Two strictly correlated electrons in a double dot

In continuous three-dimensional space, the density ρ is a sum of normalized Gaussians ∝ exp(−a|r − R|²) with centres R on the z axis: weight 1 with a = 1 at z = 0 and weight 1 with a = 2 at z = 2.5. At distance d the two electrons repel with 1/d. V is the least mean repulsion of any plan, a joint distribution of their positions with density ρ.

Bounds on V are rounded outwards (lower ones down, upper ones up). Percentages come from the printed numbers.

Let s be the distance from the z axis. Each electron has ⟨z⟩ = 1.25, a variance of 1.938 in z, and ⟨s²⟩ = 0.7500. The mean d² is at most 4(1.938 + 0.7500), which would need a fixed centre of mass. As 1/d is falling and convex in d², V ≥ 0.3049, which misses by 6.9% of V (in percentages, the best upper bound below stands for V). Independent electrons would repel by 0.681 (uncertified).

Putting them on opposite sides of the axis keeps ρ and maximizes d² = (z − z′)² + (s + s′)², which leaves a transport problem in the half-plane of (z, s). On a mesh, a plan that pairs cells gives an upper bound. A bilinear Kantorovich potential with u(r) + u(r′) ≤ 1/d everywhere gives V ≥ ∫ρu. Both allow for the curvature of 1/d, at most 2/d³, inside the cells, and for the density beyond the mesh.
cells | V ≥ | V ≤ | gap/V | time
18×6 | 0.298 | 0.332 | 10% | 0.3 s
30×10 | 0.3210 | 0.3288 | 2.4% | 0.5 s
48×16 | 0.32574 | 0.32790 | 0.66% | 2 s
72×24 | 0.32679 | 0.32761 | 0.25% | 12 s
108×36 | 0.32714 | 0.32749 | 0.11% | 100 s

Moving the dots, with their shapes fixed (72×24 cells):
centres | V ≥ | V ≤
0, 0.625 | 0.4991 | 0.5010
0, 1.25 | 0.4463 | 0.4479
0, 3.75 | 0.2423 | 0.2428

The rest is uncertified, from the finest mesh. For an electron at a given z, the table has the density per unit length, the mean number to its left, its partner's mean position and distance, u on and off the axis, and half the Hartree potential on the axis, which an independent partner would give. Only the potentials' slopes are comparable.
z | per length | number to the left | partner's z | distance | u, s = 0 | u, s = 0.8 | ½v_H
−1 | 0.21 | 0.08 | 2.1 | 3.4 | 0.057 | 0.045 | 0.56
−0.5 | 0.44 | 0.24 | 2.4 | 3.2 | 0.104 | 0.088 | 0.69
0 | 0.56 | 0.50 | 2.6 | 3.1 | 0.156 | 0.135 | 0.76
0.5 | 0.44 | 0.76 | 2.7 | 2.9 | 0.212 | 0.183 | 0.77
1 | 0.22 | 0.92 | 2.8 | 2.8 | 0.273 | 0.230 | 0.75
1.5 | 0.17 | 1.01 | 0.3 | 3.1 | 0.309 | 0.263 | 0.80
2 | 0.49 | 1.16 | −0.4 | 3.2 | 0.272 | 0.239 | 0.93
2.5 | 0.80 | 1.50 | −0.1 | 3.1 | 0.228 | 0.200 | 1.00
3 | 0.48 | 1.84 | 0.3 | 3.0 | 0.177 | 0.153 | 0.85

The plan has a correlation coefficient of −0.74 along the axis and −0.82 across it. Its mean d² is 9.458, against the limit of 10.8, and d has mean 3.068 and spread 0.21. With 0.97 electrons below z = 1.25, both lie on one side of it with probability 0.03; the least possible is 0.03, and independence gives 0.50.